Quantum Max Cut on a ring of 5

On 5 qubits, hᵢⱼ = (1 − SWAPᵢⱼ)/2 projects on a singlet. Bound the top eigenvalue λ of Σ hᵢⱼ over the 5 edges 1–2, 1–5, 2–3, 3–4, 4–5.

Bounds are rounded outwards (lower ones down, upper ones up). Percentages come from the printed bounds, and the share of λ that the matching achieves is rounded down.

Any state's score bounds λ from below. A maximum cut, {1,3,5} | {2,4}, misses 1–5, and scores 4/2 as a product state. Singlets on the matching 1–5, 3–4 leave 1/4 on the other edges, and score 2 + 3/4 = 2.75.

From above, a star of d edges has Σh ≤ (d+1)/2, so the positive parts of 2⟨h⟩ − 1 form a fractional matching. Its dual, yᵢ + yⱼ ≥ 1 with y = 1/2 on every vertex, gives λ ≤ (5 + 2.5)/2 = 3.75.

Squares of Hermitian operators are nonnegative, and expand by h² = h and {hᵢⱼ, hᵢₖ} = (hᵢⱼ + hᵢₖ − hⱼₖ)/2. Images are under the 10 symmetries generated by (2 5)(3 4) and (1 2 3 4 5).
  (3 − 2(h₁₂ + h₁₅))² = 9 − 6(h₁₂ + h₁₅) − 2h₂₅, weight 1, 5 images
The weighted sum is ≥ 0, with constant 5×9 = 45. Dropping non-edges, each coefficient of −h should reach 12:
  1–2, 1–5, 2–3, 3–4, 4–5: 2×6 = 12
So λ ≤ 45/12 = 3.75.

Diagonalization certifies 3.11803 ≤ λ ≤ 3.11804. Measured from the lower end, the stars are 20% off and these squares 20%. At level k of a hierarchy, a semidefinite program finds the best sum of squares of degree-k polynomials in Paulis or swaps:
  Pauli level 1 (2 moments): λ ≤ 4.2839, 37% off
  swap level 1 (5 moments): λ ≤ 3.2598, 4.5% off
  Pauli level 2 (5 moments): λ ≤ 3.1986, 2.6% off
  swap level 2 (5 moments): λ ≤ 3.11804, <0.001% off

Uncertified ⟨h⟩ at swap level 1 (in brackets, one of several top eigenstates, symmetrized), for one edge of each symmetry class: 0.65 (0.62) on 1–2. The relaxation puts 4.114 on the 10 pairs within {1…5}, where a total spin ≥ 1/2 allows (5 − 1)(5 + 3)/8 = 4. That constraint alone gives 3.1694, closing 64% of the gap.

Total spin 5/2 scores 0. For each lower total spin S, the top eigenvalue, and its bound from swap level 1 with ⟨hS²⟩ = S(S+1)⟨h⟩ imposed:
  S = 3/2, irrep [4,1], dimension 5 − 1 = 4: x/2 ≈ 1.809, where x² − 5x + 5 = 0; bound 1.810
  S = 1/2, irrep [3,2], dimension 10 − 5 = 5: x/2 ≈ 3.118, where x² − 8x + 11 = 0; bound 3.164
Only S = 1/2 has a bound reaching λ.

By the printed squares alone, the matching achieves 2.75/3.75 ≥ 73.3% of λ. With an integral matching the star formula would read (5 + 2)/2 = 3.5, which the squares miss but diagonalization confirms.